Eight protons and nine neutrons in the 0g9/2 shell with an attraction in J = 9 pairs alone: bounds on the lowest I = 7/2, T = 1/2 level

Eight protons and nine neutrons occupy one j = 9/2 orbit, a finite basis of 20 states. In MeV,
H = −n₉,
where n_J counts the pairs of angular momentum J = 0, …, 9 (isospin 1 for even J, 0 for odd). The lowest level thus has as many J = 9 pairs as its quantum numbers permit. Bound E, the lowest of the three levels with total spin I = 7/2 and isospin T = 1/2.

After allowing for any numerical error, bounds are rounded outwards (lower ones down, upper ones up). Gaps and percentages come from the printed numbers.

⟨H⟩ depends only on the mean n_J ≥ 0, so minimizing it under any conditions that every state obeys bounds E from below. There are 17·16/2 = 136 pairs, so E ≥ 136·(−1) = −136. Written as a sum over pairs, T² fixes Y = n₀ + n₂ + n₄ + n₆ + n₈ at T(T + 1)/2 + 3·17·15/8 = 96. Likewise I² fixes X = 2 n₁ + 6 n₂ + 12 n₃ + 20 n₄ + 30 n₅ + 42 n₆ + 56 n₇ + 72 n₈ + 90 n₉ at I(I + 1) + 17·15·j(j + 1) = 63/4 + 25245/4 = 6327. These sum rules give −40.000, at n₄ ≈ 59.32, n₆ = 807/22 and n₉ = 40.

The square of the rank-k multipole operator (k = 2, …, 9) can't be negative. Recoupled into pairs, it is G_k = 17 + 2 Σ R_k(J) n_J ≥ 0, with R_k(J) = −10(−1)^J{9/2 9/2 J; 9/2 9/2 k} (a 6j symbol). The isovector one (k ≥ 1) is G′_k = 51 + 2 (Σ_(J even) − 3 Σ_(J odd)) R_k(J) n_J ≥ 0. The three holes form pairs too. In a channel of w = 2J + 1 (singlet) or 3(2J + 1) (triplet) states, reordering the operators counts h_J = n_J + w(1 − 2·17/20) ≥ 0 of them, so n₀ ≥ 21/10, n₁ ≥ 21/10, n₂ ≥ 21/2, n₃ ≥ 49/10, n₄ ≥ 189/10, n₅ ≥ 77/10, n₆ ≥ 273/10, n₇ ≥ 21/2, n₈ ≥ 357/10 and n₉ ≥ 133/10. The SO(5) quasi-spin Casimir gives n₀ = [(17 − v)(9 − v)/4 + t(t + 1) − 3/4]/10 at seniority v and reduced isospin t. State counting allows (v, t) = (3, 1/2), so n₀ = 21/10.

Of these 28 inequalities the minimum violates 13. Each step imposes the violated one that raises the bound most. Only the closest runners-up are named, and bounds come from the unrounded minima.
1. G′₁ = 51 − (198 n₀ − 570 n₁ + 174 n₂ − 450 n₃ + 118 n₄ − 234 n₅ + 30 n₆ + 78 n₇ − 90 n₈ + 486 n₉)/99 is −227 there. Imposing G′₁ ≥ 0 gives E ≥ −24.027, at n₀ ≈ 38.60, n₁ ≈ 15.97, n₈ ≈ 57.40 and n₉ ≈ 24.03. In its place, n₇ ≥ 21/2 would give −29.500, n₅ ≥ 77/10 would give −32.300 and n₃ ≥ 49/10 would give −35.100.
2. Imposing n₇ ≥ 21/2 gives E ≥ −17.584, at n₀ ≈ 38.60, n₁ ≈ 11.92, n₇ = 21/2, n₈ ≈ 57.40 and n₉ ≈ 17.58. In its place, n₅ ≥ 77/10 would give −21.577, G′₂ (which was −56) would give −21.850 and G′₉ (which was −105) would give −22.738.
3. Imposing n₅ ≥ 77/10 gives E ≥ −15.134, at n₀ ≈ 38.60, n₁ ≈ 6.67, n₅ = 77/10, n₇ = 21/2, n₈ ≈ 57.40 and n₉ ≈ 15.13. In its place, n₃ ≥ 49/10 would give −17.027.
4. Imposing n₃ ≥ 49/10 gives E ≥ −14.577, at n₀ ≈ 38.60, n₁ ≈ 2.32, n₃ = 49/10, n₅ = 77/10, n₇ = 21/2, n₈ ≈ 57.40 and n₉ ≈ 14.58. In its place, n₂ ≥ 21/2 would give no gain.
5. Imposing n₂ ≥ 21/2 gains nothing, but moves the minimum to n₀ ≈ 28.98, n₁ ≈ 2.32, n₂ = 21/2, n₃ = 49/10, n₅ = 77/10, n₇ = 21/2, n₈ ≈ 56.52 and n₉ ≈ 14.58.
6. Imposing n₄ ≥ 189/10 gains nothing, but moves the minimum to n₀ ≈ 15.33, n₁ ≈ 2.32, n₂ = 21/2, n₃ = 49/10, n₄ = 189/10, n₅ = 77/10, n₇ = 21/2, n₈ ≈ 51.27 and n₉ ≈ 14.58.
7. Imposing n₆ ≥ 273/10 gains nothing, but moves the minimum to n₀ ≈ 3.952, n₁ ≈ 2.324, n₂ = 21/2, n₃ = 49/10, n₄ = 189/10, n₅ = 77/10, n₆ = 273/10, n₇ = 21/2, n₈ ≈ 35.348 and n₉ ≈ 14.576.
8. Imposing n₈ ≥ 357/10 gives E ≥ −14.289, at n₀ = 18/5, n₁ ≈ 2.61, n₂ = 21/2, n₃ = 49/10, n₄ = 189/10, n₅ = 77/10, n₆ = 273/10, n₇ = 21/2, n₈ = 357/10 and n₉ ≈ 14.29. In its place, G₅ (which was −0.61) would give no gain.
9. Imposing n₀ ≤ 21/10 gives E ≥ −14.187, at n₀ = 21/10, n₁ ≈ 2.71, n₂ = 12, n₃ = 49/10, n₄ = 189/10, n₅ = 77/10, n₆ = 273/10, n₇ = 21/2, n₈ = 357/10 and n₉ ≈ 14.19. In its place, G₃ (which was −0.19) would give −14.278.
Now all 28 hold, and G′₁ and n₂ ≥ 21/2 are no longer tight. The linear program's multipliers give a certificate, in which no term after the first is negative in this sector. Using Σ n_J = 136,
H = −3121/220 + (27/44) h₇ + (7/22) h₅ + (5/44) h₃ + (7/44) h₄ + (9/22) h₆ + (3/4) h₈ + (3/44) (21/10 − n₀) + (1/22) (Y − 96) − (1/88) (X − 6327) ≥ −3121/220.
Leaving out one group at a time, the linear program falls to −15.660 without the hole pairs and to −14.278 without seniority, and can spare the G′_k, the even-rank G_k or the odd-rank G_k.

Trial states in this sector bound E from above. The best I = 7/2, T = 1/2 vector in 29 determinants (0.1 s), with n_J ≈ 2.10, 2.66, 10.89, 5.79, 19.00, 7.75, 27.30, 10.50, 36.70, 13.30, gives E ≤ −13.299. (A state of greatest G₂ does as well, to three decimals.) The best vector's excess of 0.888 MeV over −14.187 comes from the certificate's terms (multiplier times value in the unrounded state), led by (3/4)·1.00 for h₈ (84%) and (5/44)·0.889 for h₃ (11%).

For O of the form a†a†a† (T1) or a†a†a (T2), the three-body terms of O†O + OO† ≥ 0 cancel, which leaves 49 matrix conditions on the n_J, of size ≤ 10. Step 9 satisfies them all, so they gain nothing.
conditions | E ≥ | gap | time
sum rules | −40.000 | 2670% | <1 ms
linear program | −14.187 | 89% | 7 ms
+ T1 | −14.187 | 89% | 20 ms
+ T2 | −14.187 | 89% | 60 ms
Gaps to the upper bound are shares of the 1 MeV spread of the pair energies. So −14.187 ≤ E ≤ −13.299 MeV.

Nearby spins have these numbers of levels, two lower bounds and upper bound.
I | levels | linear program | + T1, T2 | E ≤
1/2 | 1 | −14.016 | −14.016 | −13.299
3/2 | 1 | −14.050 | −14.050 | −13.299
5/2 | 2 | −14.107 | −14.107 | −13.299
7/2 | 3 | −14.187 | −14.187 | −13.299
9/2 | 3 | −14.364 | −14.364 | −14.300
11/2 | 3 | −14.414 | −14.414 | −14.299
13/2 | 3 | −14.562 | −14.562 | −14.301
15/2 | 2 | −14.713 | −14.640 | −14.295
A further trial vector, of unrestricted spin, puts the lowest T = 1/2 level at or below −14.799. Run on all 13 possible spins, listed or not, the linear program leaves 19/2 ≤ I ≤ 25/2 for it, the least bound among the rest being −14.761 at I = 17/2. Adding T1 and T2 leaves I = 23/2 or 25/2, the least bound among the rest being −14.796 at I = 21/2.